Contact forces on a line: energy bounds for AAABBB with masses 1 : 6

Particles on a continuous line, at zero total momentum, have H = Σpᵢ²/2mᵢ − Σgᵢⱼ δ(xᵢ − xⱼ), with ħ = 1, masses m_A = 1 and m_B = 6, and couplings g_AA = 0, g_AB = 2 and g_BB = 3. Like particles are bosons. Bound the bottom E of the spectrum of AAABBB, and test its stability.

Bounds given as decimals are rounded outwards (lower ones down, upper ones up), and decimal values of ε down. Percentages come from the printed numbers.

Pairs. If the kinetic energy is shared out as Σaᵢⱼpᵢⱼ², with pᵢⱼ conjugate to xᵢ − xⱼ, each attractive pair contributes at least −g²/4a. With μ the reduced mass, the naive a = 1/(10μ) drops the pairs' overall motion, and Hall and Post's a = (mᵢ + mⱼ)/(2μΣm) does not. Their optimized version also mixes spectators' momenta into each pᵢⱼ (particles are numbered alphabetically). Percentages are gaps to the best upper bound, relative to its size.
The attractive pairs AB and BB get a = (7/60, 1/30) and E ≥ 9 × (−60/7) + 3 × (−135/2) = −3915/14 (194%), or a = (7/36, 2/21) and E ≥ 9 × (−36/7) + 3 × (−189/8) = −6561/56 (23%). With p₁₄ = (p₁ − p₄)/2 − (118/275)(p₂ + p₃) − (237/550)(p₅ + p₆) and p₄₅ = (p₄ − p₅)/2, the shares can be a = (0.19303, 0.10742), rounded down, and E ≥ −109.47 (15%).

Orderings. Cut space into the orderings of the particles, and split each contact's g into shares y and y′ for the two orderings that meet there. In one ordering, give the particles numbers u that step up by y from left to right. Completing the squares |∂ᵢΨ + 2mᵢuᵢΨ|², with Σmu shifted to 0, absorbs those shares and leaves the energy ε = −2[Σmu² − (Σmu)²/Σm], so E ≥ min ε. One choice is y = g/2. Another is Barta's, 2mᵢuᵢ = −∂ᵢ ln ψ for ψ = exp(−Σκᵢⱼ|xᵢ − xⱼ|) with κ = μg, and then ε is ψ's local energy. Mirror images are counted together.
Here κ = 0 (AA), 12/7 (AB) and 9 (BB).
ordering | ε for y = g/2 | 2mu from ψ | its ε
AAABBB | −603/7 | −36/7, −36/7, −36/7, −90/7, 36/7, 162/7 | −702/7
AABABB | −2173/21 | −36/7, −36/7, −114/7, −12/7, 36/7, 162/7 | −678/7
AABBAB | −2140/21 | −36/7, −36/7, −114/7, 12/7, 12/7, 162/7 | −4650/49
AABBBA | −1909/21 | −36/7, −36/7, −114/7, 12/7, 138/7, 36/7 | −4626/49
ABAABB | −1909/21 | −36/7, −138/7, −12/7, −12/7, 36/7, 162/7 | −4674/49
ABABAB | −820/7 | −36/7, −138/7, −12/7, 12/7, 12/7, 162/7 | −654/7
ABABBA | −739/7 | −36/7, −138/7, −12/7, 12/7, 138/7, 36/7 | −4554/49
ABBAAB | −1909/21 | −36/7, −138/7, −12/7, 12/7, 12/7, 162/7 | −654/7
BAAABB | −543/7 | −162/7, −12/7, −12/7, −12/7, 36/7, 162/7 | −4698/49
BAABAB | −2140/21 | −162/7, −12/7, −12/7, 12/7, 12/7, 162/7 | −4602/49
Halving is limited by ABABAB, where u = (0, 1, 2, 3, 4, 5) and E ≥ −2[230 − 60²/21] = −820/7 (23%). Barta's choice is limited by AAABBB, and gives E ≥ −702/7 (5.4%).

Best shares. Maximizing min ε, with y + y′ ≥ g at each contact, is a convex problem, whose solution is rounded here. The last column compares its multipliers with the orderings' probabilities in the best one-term trial state shown below, each rounded so that they add up to 1.
ordering | y | ε | probability
AAABBB | 0, 0, 1.331, 1.5, 1.5 | −95.22 | 0.150 / 0.136
AABABB | 0, 1.107, 0.669, 1.135, 1.5 | −95.19 | 0.082 / 0.079
AABBAB | 0, 1.134, 1.5, 0.865, 0.951 | −95.23 | 0.091 / 0.090
AABBBA | 0, 1.192, 1.5, 1.5, 1.049 | −95.22 | 0.395 / 0.405
ABAABB | 0.9, 0.893, 0, 1.193, 1.5 | −95.22 | 0.033 / 0.033
ABABAB | 0.92, 0.866, 0.933, 0.807, 1.002 | −95.20 | 0.037 / 0.037
ABABBA | 0.971, 0.808, 1, 1.5, 0.998 | −95.22 | 0.161 / 0.168
ABBAAB | 0.947, 1.5, 1.067, 0, 1.029 | −95.24 | 0.036 / 0.037
BAAABB | 1.1, 0, 0, 1.25, 1.5 | −95.19 | 0.007 / 0.007
BAABAB | 1.08, 0, 1, 0.75, 1.053 | −95.25 | 0.008 / 0.008
So E ≥ −95.25, and with six decimals in y, E ≥ −95.216 (0.030%, 0.09 s).

Upper bounds. The state exp(−Σ c × gap between neighbours) is continuous if each rate c depends only on the two groups that the gap separates, and an ordering then has weight Π1/c, as does its mirror image.
Barta's ψ has c = 36/7 (A|AABBB), 162/7 (B|AAABB), 72/7 (AA|ABBB), 174/7 (AB|AABB), 198/7 (BB|AAAB), 108/7 (AAA|BBB) and 186/7 (AAB|ABB), and the weighted mean of its ε gives E ≤ −95.16. A sum of six such terms gives −95.187 (0.8 s).

Result. The same method bounds the fragments, whose energies are the break-up thresholds. For the whole cluster, −95.216 ≤ E ≤ −95.187. The thresholds obey E(AABBB) ≥ −81.399, E(ABBB) + E(AA) ≥ −67.658, E(BBB) + E(AAA) ≥ −54.000 and E(AAABB) ≥ −32.444, and the rest are no lower than the last, so AAABBB is stable by at least 13.